Raising a lower bound for paired electrons, a few operators at a time: 6 electrons in 5 orbitals of cis-diazene

cis-diazene (H₂N₂, SMILES [H]/N=N\[H], with its heavy atoms numbered from the left). Bond lengths in Å: N2–N3 1.20; N3–H4 1.04. We keep 6 electrons in 5 localized RHF/cc-pVDZ orbitals, and freeze the other 10. Filled in the mean field: 1 = σ(N3–H4), 2 = sp(N3), 3 = π(N2–N3). Empty: 4 = π*(N2–N3), 5 = σ*(N3–H4).

We keep only the states in which every orbital is empty or holds a pair (seniority zero), so that each orbital is a pseudospin. Let b_p remove the pair from orbital p, and n_p = b_p†b_p. Operators on different orbitals commute, b_p b_p = 0 and b_p b_p† = 1 − n_p. Then H = Σ ε_p n_p + Σ_(p<q) [V_pq n_p n_q + K_pq (b_p†b_q + b_q†b_p)], where ε is the energy of a pair, V the repulsion of two pairs and K the exchange integral. It is defined by these rounded values, in millihartree, and any others are zero.
ε1 = −6149, ε2 = −5794, ε3 = −5112, ε4 = −4565, ε5 = −4174
V12 = 2014, V13 = 1701, V14 = 1784, V15 = 2355, V23 = 1826, V24 = 1947, V25 = 1939, V34 = 1850, V35 = 1615, V45 = 1699
K12 = 29, K13 = 22, K14 = 27, K15 = 169, K23 = 32, K24 = 48, K25 = 34, K34 = 171, K35 = 12, K45 = 17

E₀ is the lowest energy of this H for 3 pairs. Leaving out states can only raise the energy, so a lower bound for this H is not one for the whole active space. ⟨H⟩ is linear in the moments, the expectation values of normal-ordered products. As H is real, we can take the state to be real, so that a product and its adjoint have the same moment. Minimizing ⟨H⟩ over all values of the moments that meet a chosen set of necessary conditions is a semidefinite program, and gives a lower bound (the moment or sum-of-squares hierarchy, or bootstrap).

The conditions that we impose are:
- Products of occupations have the moments of some probability distribution over determinants with 3 pairs. Any other moment has the box bounds ±0.5.
- The square O†O has ⟨O†O⟩ ≥ 0 for every real combination O of the operators in a chosen basis, so that their moment matrix ⟨A†B⟩ is positive semidefinite. The basis can hold products of b, b† and n on up to two orbitals. The matrix has a block for each change in the number of pairs: b (with nb), b† (with nb†), b†b (with 1, n and nn), bb and b†b†. A moment enters the program when it first appears in H or in a condition, so a larger basis can bring new unknowns. So we test a candidate on the known part of its matrix, leaving out the operators whose products with it are new moments.

This H is small enough to diagonalize, so we do that first. To make a trial state, we take the main kets of the exact lowest state, and optimize and round their amplitudes. This trial state, which we don't normalize, gives an upper bound. Its kets list the orbitals that hold a pair.
ψ = 50|1 2 3⟩ − 11|1 2 4⟩ − 5|2 3 5⟩ − 2|1 3 4⟩ − |1 3 5⟩ + |2 4 5⟩
Its energy is U ≈ −11568.537, and its correlation energy, counted from its first ket, is 55. The orbitals hold 1.98, 2.00, 1.91, 0.10 and 0.02 electrons, each rounded separately. By the gap we mean U minus the lower bound, and by a gain or loss a rise or fall of the lower bound. We also use E₀ to judge our progress and decide when to stop.

We start with an empty basis. The bound is then −12075.

At each step we look for single operators or small groups that would rule out the current minimizer, and shortlist them, mainly by cheap estimates that use ψ. We try each candidate by solving again, and keep the one that raises the bound most per operator. Those that we show or work through are picked afterwards: the winner, and a sample that favours large gains and violations. Choices are made before rounding, and ties or very near ties are broken arbitrarily. Gains, losses and computed bounds follow from the rounded gaps, so a very small gain or loss shows as zero. Moments, matrix entries, weights and other diagnostics are each rounded from unrounded values, so they can disagree in the last digits, or show as zero when small. Numbers are computed in floating point unless they are called proved. Proved bounds are rounded outwards, and the windows between them come from the printed numbers, as do percentages. By the minimizer we mean the optimal moments, taken near their analytic centre if they aren't unique.

The dual solution is a certificate: it writes ⟨H⟩ as the bound plus nonnegative terms, such as weighted squares. A term's slack is its value in ψ, so the slacks add up to the gap and show where the bound, or ψ, falls short. In a tight certificate, an operator's square can therefore have a large weight only if the operator nearly annihilates ψ. A certificate's split into squares isn't unique, so squares that we quote in different places can come from different splits.

Step 1. The gap is 506. We try 22 candidates, and show 10.
Terms with most slack, taking at most one from each block: 338(0.5 + ⟨b1†b5⟩) has 136; 342(0.5 + ⟨b3†b4⟩) has 99.
(a) The minimizer has ⟨b1†b5⟩ = −0.5 (−0.10 in ψ; coefficient 338 in ⟨H⟩, counting every term with this moment), ⟨n1⟩ = 1 and ⟨n5⟩ = 0. For O = b5 + 0.4 b1,
⟨O†O⟩ = ⟨n5⟩ + 0.16⟨n1⟩ + 0.8⟨b1†b5⟩ = 0.00 + 0.16 − 0.40 = −0.24, against 0.090 in ψ.
Adding b1 and b5 would constrain ⟨b1†b5⟩, whose box-bound term has slack 136. They gain 152.
(b) The minimizer has ⟨n1n5⟩ = 0. For O = b1†b5 + 0.4 n1,
⟨O†O⟩ = [⟨n5⟩ − ⟨n1n5⟩] + 0.16⟨n1⟩ + 0.8⟨b1†b5⟩ = 0.00 + 0.16 − 0.40 = −0.24, against 0.090 in ψ.
Adding n1 and b1†b5 would constrain ⟨b1†b5⟩, whose box-bound term has slack 136. They gain 153.
(c) The minimizer has ⟨b2†b3⟩ = −0.5 (0.01 in ψ; coefficient 64 in ⟨H⟩), ⟨b1†b2⟩ = −0.5 (0.00 in ψ; coefficient 58 in ⟨H⟩), ⟨b1†b3⟩ = −0.5 (0.00 in ψ; coefficient 44 in ⟨H⟩), ⟨n2⟩ = 1 and ⟨n3⟩ = 1. For O = b1† + b2† + b3†,
⟨O†O⟩ = [1 − ⟨n1⟩] + [1 − ⟨n2⟩] + [1 − ⟨n3⟩] + 2⟨b1†b2⟩ + 2⟨b1†b3⟩ + 2⟨b2†b3⟩ = 0.00 + 0.00 + 0.00 − 1.00 − 1.00 − 1.00 = −3.00, against 0.08 in ψ.
Adding b1†, b2† and b3† would constrain ⟨b2†b3⟩, ⟨b1†b2⟩ and ⟨b1†b3⟩, whose box-bound terms have slack 33 + 29 + 22 = 84. They gain 83.
Gains from other candidates: the constant and b1†b5 → 153; n3 and b3†b4 → 133; b1†, b3† and b4† → 182; b2†, b3† and b4† → 212; b3† and n3b4† → 133; b5† and n5b1† → 153; n1b5† and n5b1† → 153.
We keep n1 and b1†b5. To see why b1†b5 and n1 go together, note that b1†b5|2 3 5⟩ = n1|1 2 3⟩. These kets have amplitudes −5 and 50 in ψ, so they cancel in b1†b5 + 0.1 n1. Its square averages to 0.00002 in ψ, against 0.010 for b1†b5 alone. The new certificate has n1 in the square of b1†b5 + 0.09 n1, with weight 1830, and its cross terms with n1 supply all of the coefficient 338 of ⟨b1†b5⟩ in ⟨H⟩.

Step 2. The gap is 353. We try 22 candidates, and show 9.
(a) The minimizer has ⟨b3†b4⟩ = −0.5 (−0.21 in ψ; coefficient 342 in ⟨H⟩), ⟨n3⟩ = 1, ⟨n4⟩ = 0 and ⟨n3n4⟩ = 0. For O = n4 + 0.4 b4†b3,
⟨O†O⟩ = ⟨n4⟩ + 0.16[⟨n3⟩ − ⟨n3n4⟩] + 0.8⟨b3†b4⟩ = 0.00 + 0.16 − 0.40 = −0.24, against 0.032 in ψ.
Adding b4†b3 and n4 would bring in the new moments ⟨n1b3†b4⟩, ⟨b1†b3†b4b5⟩ and ⟨n4b1†b5⟩, and constrain ⟨b3†b4⟩, whose box-bound term has slack 99. They gain 134, though neither helps alone.
(b) The minimizer has ⟨b2†b3⟩ = −0.5 (0.01 in ψ; coefficient 64 in ⟨H⟩), ⟨b2†b4⟩ = −0.5 (−0.04 in ψ; coefficient 96 in ⟨H⟩) and ⟨n2⟩ = 1. For O = b2† + b3† + 0.6 b4†,
⟨O†O⟩ = [1 − ⟨n2⟩] + [1 − ⟨n3⟩] + 0.36[1 − ⟨n4⟩] + 2⟨b2†b3⟩ + 1.2⟨b2†b4⟩ + 1.2⟨b3†b4⟩ = 0.00 + 0.00 + 0.36 − 1.00 − 0.60 − 0.60 = −1.84, against 0.11 in ψ.
Adding b2†, b3† and b4† would constrain ⟨b3†b4⟩, ⟨b2†b4⟩ and ⟨b2†b3⟩, whose box-bound terms have slack 99 + 44 + 33 = 176. They gain 212.
(c) For O = b4 + 0.4 b3,
⟨O†O⟩ = ⟨n4⟩ + 0.16⟨n3⟩ + 0.8⟨b3†b4⟩ = 0.00 + 0.16 − 0.40 = −0.24, against 0.033 in ψ.
Adding b3 and b4 would constrain ⟨b3†b4⟩, whose box-bound term has slack 99. They gain 134.
Gains from other candidates: n3 and b3†b4 → 134; b1†, b2† and b3† → 83; b1† and n1b2† → 29; b2† and n2b1† → 29; n1b2† and n2b1† → 29; n3b4† and n4b3† → 134.
We keep b2†, b3† and b4†. Note that b3†|1 2 4⟩ = b4†|1 2 3⟩. These kets have amplitudes −11 and 50 in ψ, so they cancel in b3† + 0.22 b4†. Its square averages to 0.00002 in ψ, against 0.046 for b3† alone. The new certificate has b4† in the square of b3† + 0.28 b2† + 0.23 b4†, with weight 757, and its cross terms with b4† supply all of the coefficient 342 of ⟨b3†b4⟩ in ⟨H⟩.

Step 3. The gap is 140.7. We try 23 candidates.
Terms with most slack: 68(0.5 + ⟨b2†b5⟩) has 33; 58(0.5 + ⟨b1†b2⟩) has 29.
The off-diagonal moments that lower the minimizer's energy most, relative to ψ, are ⟨b2†b5⟩ = −0.5 (−0.02 in ψ; coefficient 68 in ⟨H⟩), ⟨b1†b2⟩ = −0.5 (0.00 in ψ; coefficient 58 in ⟨H⟩), ⟨b1†b4⟩ = −0.5 (0.00 in ψ; coefficient 54 in ⟨H⟩) and ⟨b1†b3⟩ = −0.5 (0.00 in ψ; coefficient 44 in ⟨H⟩).
As a check, we then solve for each operator not yet in block b†, with these gains: b1† → 73.9; b5† → 48.7; n1b2† → 0.0; n2b1† → 28.8; n1b3† → 0.0; n3b1† → 21.1; n1b4† → 0.0; n4b1† → 21.8; n1b5† → 0.0; n5b1† → 0.0; n2b3† → 0.0; n3b2† → 0.0; n2b4† → 0.0; n4b2† → 0.0; n2b5† → 31.6; n5b2† → 0.0; n3b4† → 0.0; n4b3† → 0.0; n3b5† → 9.2; n5b3† → 0.0; n4b5† → 9.6; n5b4† → 0.0.
The best of these is also the best of our candidates. We keep b1†. The new certificate has b1† in the square of b1† + 0.14 b2† + 0.13 b4† + 0.11 b3†, with weight 202, and its cross terms with b1† supply all of the coefficient 58 of ⟨b1†b2⟩ in ⟨H⟩.

Step 4. The gap is 66.8. We try 22 candidates, and show 9.
Slack in each block or other part of the certificate, leaving out any that rounds to zero: box bounds 62, b† 5.
(a) The minimizer has ⟨b2†b5⟩ = −0.5 (−0.02 in ψ; coefficient 68 in ⟨H⟩), ⟨b3†b5⟩ = −0.5 (0.00 in ψ; coefficient 24 in ⟨H⟩), ⟨n2⟩ = 1.00, ⟨n3⟩ = 0.96, ⟨n5⟩ = 0.01 and ⟨b2†b3⟩ = 0.01. For O = b2† + 0.9 b3† + 0.7 b5†,
⟨O†O⟩ = [1 − ⟨n2⟩] + 0.81[1 − ⟨n3⟩] + 0.49[1 − ⟨n5⟩] + 1.8⟨b2†b3⟩ + 1.4⟨b2†b5⟩ + 1.26⟨b3†b5⟩ = 0.00 + 0.03 + 0.49 + 0.02 − 0.70 − 0.63 = −0.79, against 0.51 in ψ.
Adding b5† would constrain ⟨b2†b5⟩, ⟨b4†b5⟩ and ⟨b3†b5⟩, whose box-bound terms have slack 33 + 17 + 12 = 62. It gains 54.7.
(b) The minimizer has ⟨b4†b5⟩ = −0.5 (0.00 in ψ; coefficient 34 in ⟨H⟩), ⟨n4⟩ = 0.04 and ⟨n4n5⟩ = 0.00. For O = n4b5† + n5b4†,
⟨O†O⟩ = [⟨n4⟩ − ⟨n4n5⟩] + [⟨n5⟩ − ⟨n4n5⟩] + 2⟨b4†b5⟩ = 0.04 + 0.01 − 1.00 = −0.95, against 0.058 in ψ.
Adding n4b5† and n5b4† would bring in 6 new moments, and constrain ⟨b4†b5⟩, whose box-bound term has slack 17. They gain 16.3, and separately they gain 9.8 and 0.0.
(c) For O = b5 + 0.4 b2 + 0.4 b3,
⟨O†O⟩ = ⟨n5⟩ + 0.16⟨n2⟩ + 0.16⟨n3⟩ + 0.8⟨b2†b5⟩ + 0.8⟨b3†b5⟩ + 0.32⟨b2†b3⟩ = 0.01 + 0.16 + 0.15 − 0.40 − 0.40 + 0.00 = −0.48, against 0.31 in ψ.
Adding b2, b3 and b5 would constrain ⟨b2†b5⟩ and ⟨b3†b5⟩, whose box-bound terms have slack 33 + 12 = 45. They gain 37.9.
Gains from other candidates: the constant and b2†b5 → 30.5; the constant, b2†b5 and b5†b4 → 46.7; n2 and b2†b5 → 30.6; b5†b4 and n5 → 16.3; b2, b4 and b5 → 43.5; n3b5† → 9.3.
We keep b5†. Note that b1†|2 3 5⟩ = b5†|1 2 3⟩. These kets have amplitudes −5 and 50 in ψ, so they cancel in b1† + 0.1 b5†. Its square averages to 0.00002 in ψ, against 0.010 for b1† alone. The new certificate has b5† in the square of b1† + 0.21 b2† + 0.1 b5† + 0.08 b3† + …, with weight 1593, and its cross terms with b5† supply all of the coefficient 68 of ⟨b2†b5⟩ in ⟨H⟩.

Step 5. The gap is 12.14. We try 22 candidates, and show 9.
Slack by part: box bounds 11.1, determinants 0.3, b† 0.7.
Terms with most slack: 22(0.5 + ⟨b4†b5⟩) has 11.2.
(a) The minimizer has ⟨b4†b5⟩ = −0.5 (0.00 in ψ; coefficient 34 in ⟨H⟩), ⟨n4⟩ = 0.04, ⟨n5⟩ = 0.01 and ⟨n4n5⟩ = 0.00. For O = n4b5† + n5b4†,
⟨O†O⟩ = [⟨n4⟩ − ⟨n4n5⟩] + [⟨n5⟩ − ⟨n4n5⟩] + 2⟨b4†b5⟩ = 0.04 + 0.01 − 1.00 = −0.95, against 0.06 in ψ.
Adding n4b5† and n5b4† would bring in 6 new moments, and constrain ⟨b4†b5⟩, whose box-bound term has slack 11.2. They gain 10.73, and separately they gain 6.43 and 9.10.
(b) For O = n4 + b4†b5,
⟨O†O⟩ = ⟨n4⟩ + [⟨n5⟩ − ⟨n4n5⟩] + 2⟨b4†b5⟩ = 0.04 + 0.01 − 1.00 = −0.95, against 0.06 in ψ.
Adding n4 and b4†b5 would bring in the new moments ⟨n1b4†b5⟩, ⟨n4b1†b5⟩ and ⟨n5b1†b4⟩, and constrain ⟨b4†b5⟩, whose box-bound term has slack 11.2. They gain 10.73, though neither helps alone.
(c) For O = b4 + b5,
⟨O†O⟩ = ⟨n4⟩ + ⟨n5⟩ + 2⟨b4†b5⟩ = 0.04 + 0.01 − 1.00 = −0.95, against 0.059 in ψ.
Adding b4 and b5 would constrain ⟨b4†b5⟩, whose box-bound term has slack 11.2. They gain 10.71.
Gains from other candidates: the constant, b3†b4 and b4†b5 → 10.72; the constant, b4†b5 and b5†b4 → 10.17; the constant and b5†b4 → 10.16; the constant, b5†b4 and n5 → 10.72; n4b5† → 6.43; n5b4† → 9.10.
We keep n5b4†.

If a square averages to −v at the minimizer, forcing it up to zero should raise the bound by about kv²/2, where k is its stiffness. A new operator often gains more than that, since it allows other squares too. One extra solve gives the stiffness of every square: 1/k = gᵀ(∇²Φ)⁻¹g, where g is the gradient of that average with respect to the independent moments, and Φ = −μ Σ log det is the interior-point solver's barrier, summed over the blocks and scalar inequalities, at the central path's point with μ = gap/200. These estimates can be a poor guide, so we leave them out at steps where box bounds account for much of the gap, and out of a step's table, or its set of worked examples, if that has an estimate far above the gap.

Step 6. The gap is 3.04. We try 22 candidates, and show 7.
add | lowest eigenvector of the enlarged matrix | eigenvalue −v | eigenvector's square in ψ | k | kv²/2 | gain
b1†b4, n1n5 | 0.7 n1n5 − 0.7 b1†b4 + … | −0.0092 | 0.00038 | 83000 | 3.5 | 1.88
n4, b4†b5 | 0.8 b4†b5 + 0.6 n4 | −0.070 | 0.026 | 3500 | 8.6 | 1.63
b5†b1, b5†b4, n5 | 0.8 n5 + 0.6 b5†b4 + 0.08 b5†b1 | −0.076 | 0.019 | 2900 | 8.4 | 2.04
b5†b4, n5 | 0.8 n5 + 0.6 b5†b4 | −0.070 | 0.026 | 3400 | 8.3 | 1.62
n1b4† | 0.7 n5b4† − 0.5 b1† − 0.4 b4† + 0.4 n1b4† | −0.0031 | 0.0032 | 730000 | 3.5 | 1.80
n5b2† | 0.9 n5b2† + 0.5 b2† + 0.04 b5† + … | −0.0010 | 0.00014 | 160000 | 0.08 | 0.06
n4b5† | 0.8 n5b4† + 0.6 n4b5† + 0.06 b4† + 0.05 b5† | −0.075 | 0.035 | 2700 | 7.6 | 1.63
We keep n1b4†. Note that n1b4†|1 2 3⟩ = b4†|1 2 3⟩. So this ket of ψ is annihilated by n1b4† − b4†. Its square averages to 0.0094 in ψ, against 0.94 for n1b4† alone. The new certificate has n1b4† in the square of b4† − n5b4† − n1b4† + 0.17 b1†, with weight 696.

Step 7. The gap is 1.236. We try 22 candidates.
Slack by part: determinants 0.01, b†b 0.01, b† 1.22.
Terms with most slack: the square of n1b4† + 0.95 n5b4† − 0.89 b1† − 0.85 b4† + … with weight 379 has 0.70.
Off the diagonal, the energy is lowered most by ⟨b4†b5⟩ = −0.023 (0.001 in ψ; coefficient 34 in ⟨H⟩), ⟨b2†b5⟩ = −0.028 (−0.019 in ψ; coefficient 68 in ⟨H⟩) and ⟨b1†b4⟩ = −0.010 (0.000 in ψ; coefficient 54 in ⟨H⟩).
As a check, we then solve for each operator not yet in block b†, with these gains: n1b2† → 0.000; n2b1† → 0.000; n1b3† → 0.004; n3b1† → 0.000; n4b1† → 0.082; n1b5† → 0.053; n5b1† → 0.006; n2b3† → 0.000; n3b2† → 0.000; n2b4† → 0.042; n4b2† → 0.030; n2b5† → 0.000; n5b2† → 0.001; n3b4† → 0.000; n4b3† → 0.000; n3b5† → 0.000; n5b3† → 0.005; n4b5† → 0.167.
The best of these is also the best of our candidates. We keep n4b5†.

Step 8. The gap is 1.069. We try 22 candidates, and show 10.
(a) The minimizer has ⟨n2n4⟩ = 0.0442 (0.0460 in ψ) and ⟨b2†b5⟩ = −0.029 (−0.019 in ψ; coefficient 68 in ⟨H⟩). For A = b2†, B = n4b2† and C = b5†,
⟨A†A⟩ = 1 − ⟨n2⟩ = 0.00223
⟨A†B⟩ = ⟨n4⟩ − ⟨n2n4⟩ = 0.00222, ⟨B†B⟩ = ⟨n4⟩ − ⟨n2n4⟩ = 0.0022
⟨A†C⟩ = ⟨b2†b5⟩ = −0.029, ⟨B†C⟩ = ⟨n4b2†b5⟩ = −0.001, ⟨C†C⟩ = 1 − ⟨n5⟩ = 0.99
So O = A − 0.8B + 0.03C has ⟨O†O⟩ = −0.00072, against 0.00020 in ψ.
Adding n4b2† would bring in the new moments ⟨n4b1†b2⟩ and ⟨n4b2†b3⟩, and give the enlarged matrix the lowest eigenvalue −0.00049, whose eigenvector's square has stiffness 1700000, which suggests a gain of 0.20. It gains 0.269.
(b) The minimizer has ⟨n2n4⟩ = 0.0442 (0.0460 in ψ) and ⟨b2†b5⟩ = −0.029 (−0.019 in ψ; coefficient 68 in ⟨H⟩). For A = b2†b4† and B = b4†b5†,
⟨A†A⟩ = 1 − ⟨n2⟩ − ⟨n4⟩ + ⟨n2n4⟩ = 0
⟨A†B⟩ = ⟨b2†b5⟩ − ⟨n4b2†b5⟩ = −0.028, ⟨B†B⟩ = 1 − ⟨n4⟩ − ⟨n5⟩ + ⟨n4n5⟩ = 0.95
So O = A + 0.03B has ⟨O†O⟩ = −0.00083, against 0.000094 in ψ.
Adding b2†b4† and b4†b5† would give eigenvalue −0.00079 and stiffness 640000, so we expect 0.20. They gain 0.269.
(c) The minimizer has ⟨b4†b5⟩ = −0.008 (0.001 in ψ; coefficient 34 in ⟨H⟩). For A = b1†b4, B = b1†b5 and C = n1,
⟨A†A⟩ = ⟨n4⟩ − ⟨n1n4⟩ = 0.000
⟨A†B⟩ = ⟨b4†b5⟩ − ⟨n1b4†b5⟩ = −0.007, ⟨B†B⟩ = ⟨n5⟩ − ⟨n1n5⟩ = 0.008
⟨A†C⟩ = ⟨b1†b4⟩ = −0.01, ⟨B†C⟩ = ⟨b1†b5⟩ = −0.09, ⟨C†C⟩ = ⟨n1⟩ = 0.99
So O = A + B + 0.1C has ⟨O†O⟩ = −0.016, against 0.0004 in ψ.
Adding b1†b4 would give eigenvalue −0.0084 and stiffness 2300, so we expect 0.081. It gains 0.097.
Gains from other candidates: n2 and b2†b5 → 0.001; b1, b2 and b5 → 0.157; n4b1† → 0.000; n1b5† → 0.052; n5b2† → 0.001; n4b3† → 0.034; b1†b4†, b1†b5† and b4†b5† → 0.123.
We keep n4b2†. The new certificate has n4b2† in the square of n4b2† − 0.61 b2† + 0.014 b4† + …, with weight 2701, and its cross terms with n4b2† supply 78 of the coefficient 96 of ⟨b2†b4⟩ in ⟨H⟩.

Step 9. The gap is 0.800. We try 22 candidates, and show 8.
Terms with most slack: the square of b1† − 0.21 b3† + 0.09 b5† + 0.04 b2† + … with weight 1503 has 0.51.
(a) The minimizer has ⟨b4†b5⟩ = −0.011 (0.001 in ψ; coefficient 34 in ⟨H⟩). For A = b1†b5† and B = b1†b4†,
⟨A†A⟩ = 1 − ⟨n1⟩ − ⟨n5⟩ + ⟨n1n5⟩ = 0.0002
⟨A†B⟩ = ⟨b4†b5⟩ − ⟨n1b4†b5⟩ = −0.0071, ⟨B†B⟩ = 1 − ⟨n1⟩ − ⟨n4⟩ + ⟨n1n4⟩ = 0.008
So O = A + 0.6B has ⟨O†O⟩ = −0.0054, against 0.0034 in ψ.
Adding b1†b4† and b1†b5† would give eigenvalue −0.0039 and stiffness 5200, so we expect 0.040. They gain 0.055.
(b) The minimizer has ⟨b4†b5⟩ = −0.011 (0.001 in ψ; coefficient 34 in ⟨H⟩). For A = b1†b4†, B = b1†b5† and C = b4†b5†,
⟨A†A⟩ = 1 − ⟨n1⟩ − ⟨n4⟩ + ⟨n1n4⟩ = 0.008
⟨A†B⟩ = ⟨b4†b5⟩ − ⟨n1b4†b5⟩ = −0.007, ⟨B†B⟩ = 1 − ⟨n1⟩ − ⟨n5⟩ + ⟨n1n5⟩ = 0.000
⟨A†C⟩ = ⟨b1†b5⟩ − ⟨n4b1†b5⟩ = −0.09, ⟨B†C⟩ = ⟨b1†b4⟩ − ⟨n5b1†b4⟩ = −0.01, ⟨C†C⟩ = 1 − ⟨n4⟩ − ⟨n5⟩ + ⟨n4n5⟩ = 0.95
So O = A + B + 0.1C has ⟨O†O⟩ = −0.017, against 0 in ψ.
Adding b1†b4†, b1†b5† and b4†b5† would give eigenvalue −0.0079 and stiffness 4000, so we expect 0.12. They gain 0.119.
(c) The minimizer has ⟨b4†b5⟩ = −0.011 (0.001 in ψ; coefficient 34 in ⟨H⟩). For A = b1†b4, B = b1†b5 and C = n1,
⟨A†A⟩ = ⟨n4⟩ − ⟨n1n4⟩ = 0.000
⟨A†B⟩ = ⟨b4†b5⟩ − ⟨n1b4†b5⟩ = −0.007, ⟨B†B⟩ = ⟨n5⟩ − ⟨n1n5⟩ = 0.008
⟨A†C⟩ = ⟨b1†b4⟩ = −0.01, ⟨B†C⟩ = ⟨b1†b5⟩ = −0.09, ⟨C†C⟩ = ⟨n1⟩ = 0.99
So O = A + B + 0.1C has ⟨O†O⟩ = −0.016, against 0.0004 in ψ.
Adding b1†b4 would give eigenvalue −0.0080 and stiffness 2800, so we expect 0.090. It gains 0.106.
Gains from other candidates: b3, b4 and b5 → 0.120; n4b2, n4b3 and n4b5 → 0.020; n1b3† → 0.004; n1b5† → 0.055; n5b3† → 0.006.
We keep b1†b4. The new certificate has b1†b4 in the square of b1†b5 + 0.12 b1†b4 + 0.09 n1, with weight 127, and its cross terms with b1†b4 supply 30 of the coefficient 34 of ⟨b4†b5⟩ in ⟨H⟩.

With 12 operators added, the bound is −11569.231 and the gap is 0.694. We stop here, because little is left to gain in this way.

Gains from completing one block: b†b → 0.222; b → 0.222; b† → 0.130; bb → 0.000; b†b† → 0.071.
Putting every allowed operator into the basis would leave a gap of 0.472.

To see which of the first 8 choices still matter, we take each out of the final basis in turn:
operators | gain when added | loss if removed now
n1, b1†b5 | 153 | 1.162
b2†, b3†, b4† | 212 | 309
b1† | 73.9 | 55.3
b5† | 54.7 | 48.3
n5b4† | 9.10 | 4.64
n1b4† | 1.80 | 0.378
n4b5† | 0.167 | 0.418
n4b2† | 0.269 | 0.278

For a proof in whole numbers, we take the conditions that we chose, and leave out operators or split blocks wherever that loses little. We then search for whole numbers near their sum-of-squares certificate for 10⟨H⟩, by lattice reduction and simulated annealing. Each Gram matrix Z below is given by its lower triangle. It is positive semidefinite, since in Gaussian elimination every pivot is positive, and so Σ Z_AB ⟨A†B⟩ ≥ 0.

b1†b5: 1272
b1†b4: 158 50
n1: 123 17 12
Pivots: 1272, 30, 0.009

n4b2†: 26446
b1†: 0 16979
b2†: −16175 290 16380
b3†: 0 220 320 7870
b4†: 341 −220 139 1710 1698
n1b4†: 52 473 −52 0 −1316 1324
n5b4†: 0 0 0 0 −1260 1262 1256
b5†: −311 1567 340 120 0 45 0 152
n4b5†: 311 0 0 0 −100 113 112 0 30
Pivots: 26446, 16979, 6482, 7852, 1305, 0.12, 39, 0.07, 1.2

Subtract the averages of all these from 10⟨H⟩. For example, these coefficients of 10⟨H⟩ split as follows:
⟨b1†b2⟩: 580 = 580 (b†)
⟨b1†b5⟩: 3380 = 246 (b†b) + 3134 (b†)
⟨b2†b3⟩: 640 = 640 (b†)
⟨b2†b4⟩: 960 = 960 (b†)
⟨b2†b5⟩: 680 = 680 (b†)
⟨b3†b4⟩: 3420 = 3420 (b†)
The part of the remainder that has only occupations is −43079 − 43215⟨n1⟩ − 41560⟨n2⟩ − 43250⟨n3⟩ − 38128⟨n4⟩ − 41596⟨n5⟩ + 20140⟨n1n2⟩ + 17010⟨n1n3⟩ + 16582⟨n1n4⟩ + 22298⟨n1n5⟩ + 18260⟨n2n3⟩ + 13566⟨n2n4⟩ + 19390⟨n2n5⟩ + 18500⟨n3n4⟩ + 16150⟨n3n5⟩ + 15756⟨n4n5⟩ + 2524⟨n1n4n5⟩.
Its lowest values on determinants are −115694 on n1n2n3, −115694 on n1n2n4, −115691 on n2n3n4, −115685 on n2n3n5, −115682 on n1n3n5 and −115651 on n2n4n5.
Every other moment cancels.
So E₀ ≥ −115694/10. The computed bound was −11569.231, so this shorter proof gives up 0.169.

With the trial state, we have proved −11569.400 ≤ E₀ ≤ −11568.537, a window of 0.863, or 1.6% of ψ's correlation energy. Our earlier diagonalization gave E₀ ≈ −11569.009, so the lower bound is off by 0.391 and the upper by 0.472.